A quantum Hall bilayer at total filling 1 of a Landau level that is 90% n = 1 and 10% n = 0, with bare Coulomb repulsion

Spin-polarized electrons, half in each of two infinite planes, are confined to a Landau level that is 90% n = 1 and 10% n = 0, at total filling ν = 1, with no tunnelling. Lengths are in magnetic lengths ℓ, and energies in e²/ℓ. The pair potential is v(r) = 1/r, with transform v̂(k) = 2π/k. The level's form factor is F = 1 − (9/20)x, with x = k². Between the layers it is v_o = v(√(r² + d²)), for separations d = 0.3, 0.8 and 2. We bound ε, the least interaction energy per particle less the uniform mean field, in this projected model.

Bounds are rounded outwards: lower ones and their terms down, and upper ones (the trial states' energies) up. Gaps and percentages come from the printed numbers.

A particle has on average aₘ ≥ 0 partners of relative angular momentum m in its own layer, and bₘ ≥ 0 in the other. The guiding centres Rⱼ have three nonnegative structure factors s = ⟨|Σⱼσⱼ exp(ik·Rⱼ)|²⟩/N, averaged over angles. In s₊, σ = 1 and the mean density's peak is removed; in s₋, σ = ±1 by layer; and in sₓ, σ flips the layer. With [f] = ∫s f exp(−x/2) dx, x = k² and Laguerre's Lₘ(x),

aₘ = 1 − 2(−1)ᵐ + ([Lₘ]₊ + [Lₘ]₋)/2, bₘ = 1 + ([Lₘ]₊ − [Lₘ]₋)/2, [Lₘ]ₓ = (−1)ᵐ(2 − bₘ).

The last relation holds because swapping a pair's labels is, by the statistics, swapping its positions. Likewise aₘ = 0 for even m. With U_± = F²(v̂ ± v̂_o)/(8π), ε = ε₀ + ([U₊]₊ + [U₋]₋)/2, where ε₀ = −½∫(U₊ + U₋) exp(−x/2) dx = −0.44336, rounded down. Since s ≥ 0, any W ≤ U has [W] ≤ [U], and any Y ≥ 0 has [Y] ≥ 0. A certificate is a W whose moment the constraints bound from below. Interval arithmetic proves each inequality for all x > 0.

d = 0.3.
W₊ = 0.01615L₀ + 0.019L₂ + 0.00055L₃ = 0.0357 − 0.03965x + 0.02065x²/2 − 0.00055x³/6 ≤ U₊
W₋ = 0.01565L₀ + 0.0189L₂ + 0.00055L₃ = 0.0351 − 0.03945x + 0.02055x²/2 − 0.00055x³/6 ≤ U₋

x | 0.5 | 1 | 2 | 3.5 | 4 | 7 | 10 | 15
U₊ | 0.3841 | 0.1316 | 0.0029 | 0.0694 | 0.1239 | 0.6343 | 1.343 | 2.802
W₊ | 0.0184 | 0.0063 | −0.0030 | 0.0195 | 0.0364 | 0.2326 | 0.5800 | 1.455
U₋ | 0.0406 | 0.0196 | 0.0006 | 0.0190 | 0.0361 | 0.2393 | 0.5934 | 1.466
W₋ | 0.0179 | 0.0058 | −0.0034 | 0.0190 | 0.0358 | 0.2310 | 0.5764 | 1.446

So [W₊]₊ + [W₋]₋ = 0.1372 − 0.0714ν + 0.0005b₀ + 0.0001b₂ + 0.0011a₃, and ε ≥ −0.44336 + 0.03290 = −0.41046.

d = 0.8.
W₊ = 0.0263L₀ − 0.00005L₁ + 0.03035L₂ + 0.00195L₃ = 0.05855 − 0.0665x + 0.0362x²/2 − 0.00195x³/6 ≤ U₊
W₋ = 0.0262L₀ + 0.00005L₁ + 0.03035L₂ + 0.00205L₃ = 0.05865 − 0.0669x + 0.0365x²/2 − 0.00205x³/6 ≤ U₋
Y = 0.0002L₀ − 0.0001L₁ + 0.0001L₂ − 0.0001L₃ = 0.0001 + 0.0002x − 0.0002x²/2 + 0.0001x³/6 ≥ 0

x | 0.5 | 1 | 2 | 3.1 | 4 | 7 | 10 | 14
U₊ | 0.3330 | 0.1096 | 0.0023 | 0.0276 | 0.0962 | 0.4894 | 1.046 | 1.971
W₊ | 0.0298 | 0.0098 | −0.0047 | 0.0167 | 0.0614 | 0.3685 | 0.8786 | 1.783
U₋ | 0.0917 | 0.0416 | 0.0012 | 0.0167 | 0.0638 | 0.3842 | 0.8913 | 1.783
W₋ | 0.0297 | 0.0097 | −0.0049 | 0.0165 | 0.0612 | 0.3674 | 0.8730 | 1.762
Y | 0.0002 | 0.0002 | 0.0002 | 0.0003 | 0.0004 | 0.0023 | 0.0088 | 0.0290

So [W₊]₊ + [W₋]₋ − [Y]ₓ = 0.2174 − 0.1171ν + 0.0003b₀ + 0.0001b₂ + 0.004a₃, and ε ≥ −0.44336 + 0.05015 = −0.39321.

d = 2.
W₊ = 0.03085L₀ + 0.0343L₂ + 0.003L₃ = 0.06815 − 0.0776x + 0.0433x²/2 − 0.003x³/6 ≤ U₊
W₋ = 0.03095L₀ + 0.0343L₂ + 0.003L₃ = 0.06825 − 0.0776x + 0.0433x²/2 − 0.003x³/6 ≤ U₋
Y = 0.0001L₀ ≥ 0

x | 0.5 | 1 | 2 | 2.8 | 4 | 7 | 12
U₊ | 0.2640 | 0.0859 | 0.0019 | 0.0105 | 0.0815 | 0.4390 | 1.399
W₊ | 0.0347 | 0.0117 | −0.0045 | 0.0096 | 0.0722 | 0.4143 | 1.391
U₋ | 0.1607 | 0.0654 | 0.0017 | 0.0097 | 0.0785 | 0.4346 | 1.396
W₋ | 0.0348 | 0.0118 | −0.0044 | 0.0097 | 0.0723 | 0.4144 | 1.391
Y | 0.0001 | 0.0001 | 0.0001 | 0.0001 | 0.0001 | 0.0001 | 0.0001

So [W₊]₊ + [W₋]₋ − [Y]ₓ = 0.2486 − 0.1363ν + 0.006a₃, and ε ≥ −0.44336 + 0.05615 = −0.38721.

Upper bounds come from Hartree–Fock states. In a coherent one every electron is in the layers' even superposition, and in a staggered one each layer has its own shifted copy of the pattern.

State | d = 0.3 | d = 0.8 | d = 2
coherent uniform occupation | −0.3965 | −0.3546 | −0.3090
staggered stripes | −0.3636 (period 15.1) | −0.3426 (period 5.3) | −0.3410 (period 4.8)
staggered triangular Wigner crystal | −0.3448 | −0.3434 | −0.3426
staggered square Wigner crystal | −0.3454 | −0.3446 | −0.3440
staggered square crystal of 2-particle bubbles | −0.3483 | −0.3463 | −0.3448

Optimized lower bounds follow, first from the pair constraints up to a given m, and last with one group of them left out.

Constraints | d = 0.3 | d = 0.8 | d = 2 | Time
s ≥ 0 alone | −0.4434 | −0.4434 | −0.4434 | –
m ≤ 1 | −0.4434 | −0.4434 | −0.4434 | 0.07 s
m ≤ 3 | −0.4104 | −0.3924 | −0.3870 | 0.1 s
m ≤ 5 | −0.4080 | −0.3885 | −0.3834 | 0.1 s
m ≤ 7 | −0.4075 | −0.3866 | −0.3833 | 0.2 s
m ≤ 11 | −0.4073 | −0.3865 | −0.3820 | 0.3 s
m ≤ 15 | −0.4073 | −0.3864 | −0.3817 | 0.5 s
m ≤ 19 | −0.4072 | −0.3864 | −0.3816 | 0.7 s
m ≤ 19 without the statistics' zeros | −0.4073 | −0.3906 | −0.3866 | –
m ≤ 18 without aₘ ≥ 0 | −0.4072 | −0.3865 | −0.3816 | –
m ≤ 19 without bₘ ≥ 0 | −0.4072 | −0.3868 | −0.3817 | –
m ≤ 19 without sₓ ≥ 0 | −0.4077 | −0.3865 | −0.3816 | –

With gaps relative to the best trial energy:
At d = 0.3, −0.4072 ≤ ε ≤ −0.3965 (2.7%).
At d = 0.8, −0.3864 ≤ ε ≤ −0.3546 (9.0%).
At d = 2, −0.3816 ≤ ε ≤ −0.3448 (11%), so the coherent uniform state (Halperin's 111) isn't the ground state.

The first amplitudes at the relaxations' optima are uncertified, and 0 means under 0.0005.

m | 0 | 1 | 2 | 3 | 4 | 5 | 6 | 7
pseudopotential Vₘ in a layer | 0.622 | 0.441 | 0.433 | 0.310 | 0.261 | 0.231 | 0.209 | 0.193
d = 0.3, Vₘ across | 0.554 | 0.422 | 0.384 | 0.305 | 0.259 | 0.230 | 0.208 | 0.192
d = 0.3, aₘ | 0 | 0.77 | 0 | 2.18 | 0 | 3.70 | 0 | 2.17
d = 0.3, bₘ | 0 | 3.23 | 0 | 1.82 | 0.01 | 0.26 | 0.16 | 1.31
d = 0.8, Vₘ across | 0.465 | 0.380 | 0.334 | 0.285 | 0.250 | 0.224 | 0.205 | 0.189
d = 0.8, aₘ | 0 | 1.00 | 0 | 1.29 | 0 | 4.53 | 0 | 2.56
d = 0.8, bₘ | 0.29 | 2.56 | 0 | 2.20 | 0.54 | 0 | 0.03 | 0.96
d = 2, Vₘ across | 0.327 | 0.290 | 0.261 | 0.237 | 0.217 | 0.201 | 0.187 | 0.176
d = 2, aₘ | 0 | 1.20 | 0 | 0.66 | 0 | 5.02 | 0 | 1.89
d = 2, bₘ | 0.57 | 1.96 | 0 | 2.28 | 1.05 | 0 | 0 | 1.47